Partition function of an Ising antiferromagnet on the tesseract

Spins σ = ±1 on sites a to p have H = −ΣJσσ′ over 32 bonds.
J = −1: ab, ac, ae, ai, bd, bf, bj, cd, cg, ck, dh, dl, ef, eg, em, fh, fn, gh, go, hp, ij, ik, im, jl, jn, kl, ko, lp, mn, mo, np, op
Bound ln Z at kT = 2.

Bounds are rounded outwards (lower ones down, upper ones up), and the gaps between them come from the printed numbers.

As a trial state, keep only the tree ai, bj, ck, dl, eg, fh, go, hp, ik, jl, kl, ko, mo, np, op. Correlations multiply along it, with t = tanh(1/2) = 0.4621, so the other bonds' J⟨σσ⟩ are: ab via iklj, t⁵; ac via ik, t³; ae via ikog, t⁵; bd via jl, t³; bf via jlkoph, t⁷; cd via kl, t³; cg via ko, t³; dh via lkop, t⁵; ef via goph, t⁵; em via go, t³; fn via hp, t³; gh via op, t³; ij via kl, t³; im via ko, t³; jn via lkop, t⁵; lp via ko, t³; mn via op, t³. Gibbs–Bogoliubov adds (11t³ + 5t⁵ + t⁷)/T to 16 ln 2 + 15 ln cosh(1/2), so ln Z ≥ 13.489. Retuning the tree's correlations gives 16.860, with kl moving most, to −0.999.

If a random tree contains each bond with probability ρ, then H is the mean of tree models with couplings J/ρ, and convexity bounds ln Z from above. With the three trees
ab, ae, ai, ck, dl, fn, gh, go, ik, im, jl, kl, ko, lp, np
ab, bd, bj, cd, ck, dh, dl, ef, eg, fh, hp, ij, mn, mo, np
ac, ai, bf, cd, cg, dh, em, fh, fn, go, ik, jn, lp, mn, op
equally likely, ln Z ≤ 16 ln 2 + (26/3) ln cosh(3/4) + (19/3) ln cosh(3/2) ≤ 18.747. Over all 42,467,328 spanning trees, ρ is the effective resistance: 15/32 on every bond. That gives 18.373.

Any n sites can hold Σρ ≤ n − 1, and within that limit the best ρ evens out |J|/ρ. The densest part is the whole graph, with Σ|J| = 32 for 15 tree bonds. So ln Z ≤ 16 ln 2 + 15 ln cosh(16/15) ≤ 18.373, whatever the signs.

Splitting Z by the relative signs of some spins merges them into one, which feels the sum of their fields. Each line bounds one branch's ln Z with its own best ρ, after any constant ΣJσσ′/T among the merged spins.
a = d: field −2b − 2c − e − h − i − l; 15 ln 2 + 14 ln cosh(8/7) ≤ 18.0492
a = −d: field −e + h − i + l; 15 ln 2 + 14 ln cosh(1) ≤ 16.4702
a = d = f: field −3b − 2c − 2e − 2h − i − l − n; 14 ln 2 + ln cosh(3/2) + 12 ln cosh(29/24) ≤ 17.7673
a = d = −f: field −b − 2c − i − l + n; 14 ln 2 + 13 ln cosh(1) ≤ 15.3433
a = −d = f: field −b − 2e − i + l − n; 14 ln 2 + 13 ln cosh(1) ≤ 15.3433
a = −d = −f: field b + 2h − i + l + n; 14 ln 2 + 13 ln cosh(1) ≤ 15.3433
a = d = f = j: field −4b − 2c − 2e − 2h − 2i − 2l − 2n; 13 ln 2 + ln cosh(2) + 11 ln cosh(14/11) ≤ 17.542
a = d = f = −j: field −2b − 2c − 2e − 2h; 13 ln 2 + 4 ln cosh(9/8) + ln cosh(1) + 7 ln cosh(13/14) ≤ 14.237
a = d = −f = j: field −2b − 2c − 2i − 2l; 13 ln 2 + 4 ln cosh(9/8) + ln cosh(1) + 7 ln cosh(13/14) ≤ 14.237
a = d = −f = −j: field −2c + 2n; 13 ln 2 + 2 ln cosh(1) + 9 ln cosh(8/9) ≤ 13.046
a = −d = f = j: field −2b − 2e − 2i − 2n; 13 ln 2 + 4 ln cosh(9/8) + ln cosh(1) + 7 ln cosh(13/14) ≤ 14.237
a = −d = f = −j: field −2e + 2l; 13 ln 2 + 2 ln cosh(1) + 9 ln cosh(8/9) ≤ 13.046
a = −d = −f = j: field 2h − 2i; 13 ln 2 + 2 ln cosh(1) + 9 ln cosh(8/9) ≤ 13.046
a = −d = −f = −j: field 2b + 2h + 2l + 2n; 13 ln 2 + 4 ln cosh(9/8) + ln cosh(1) + 7 ln cosh(13/14) ≤ 14.237
The table sums Z over these branches and those of further splits, giving each its own retuned tree for the lower bound. The spins are picked greedily for the upper bound, in an untimed search. Gaps are relative to ln Z − 16 ln 2, which by enumeration is 6.015.
spins merged | ln Z ≥ | ln Z ≤ | gap | time
ad | 16.995 | 18.237 | 21% | 0.2 s
adf | 17.029 | 18.003 | 16% | 0.3 s
adfj | 17.044 | 17.708 | 11% | 0.5 s
adfjg | 17.057 | 17.574 | 8.6% | 0.9 s
adfjgk | 17.072 | 17.369 | 4.9% | 1 s
adfjgkm | 17.088 | 17.229 | 2.3% | 2 s
adfjgkmp | 17.105 | 17.106 | 0.017% | 0.5 s

Of 24 rings of 4 bonds, none is frustrated. Enumeration gives the levels −32 (×2), −24 (×32), −20 (×64), −16 (×424), … and ln Z = 17.105. Bethe's choice ρ = 1 gives 14.934, which the bounds already show to be too low. At other temperatures, without branching, ln Z is bounded as follows.
T | tree ≥ | exact | reweighted ≤
8 | 11.21 | 11.35 | 11.62
4 | 11.61 | 12.20 | 13.13
1 | 32.69 | 32.70 | 32.91
1/2 | 64.69 | 64.69 | 64.70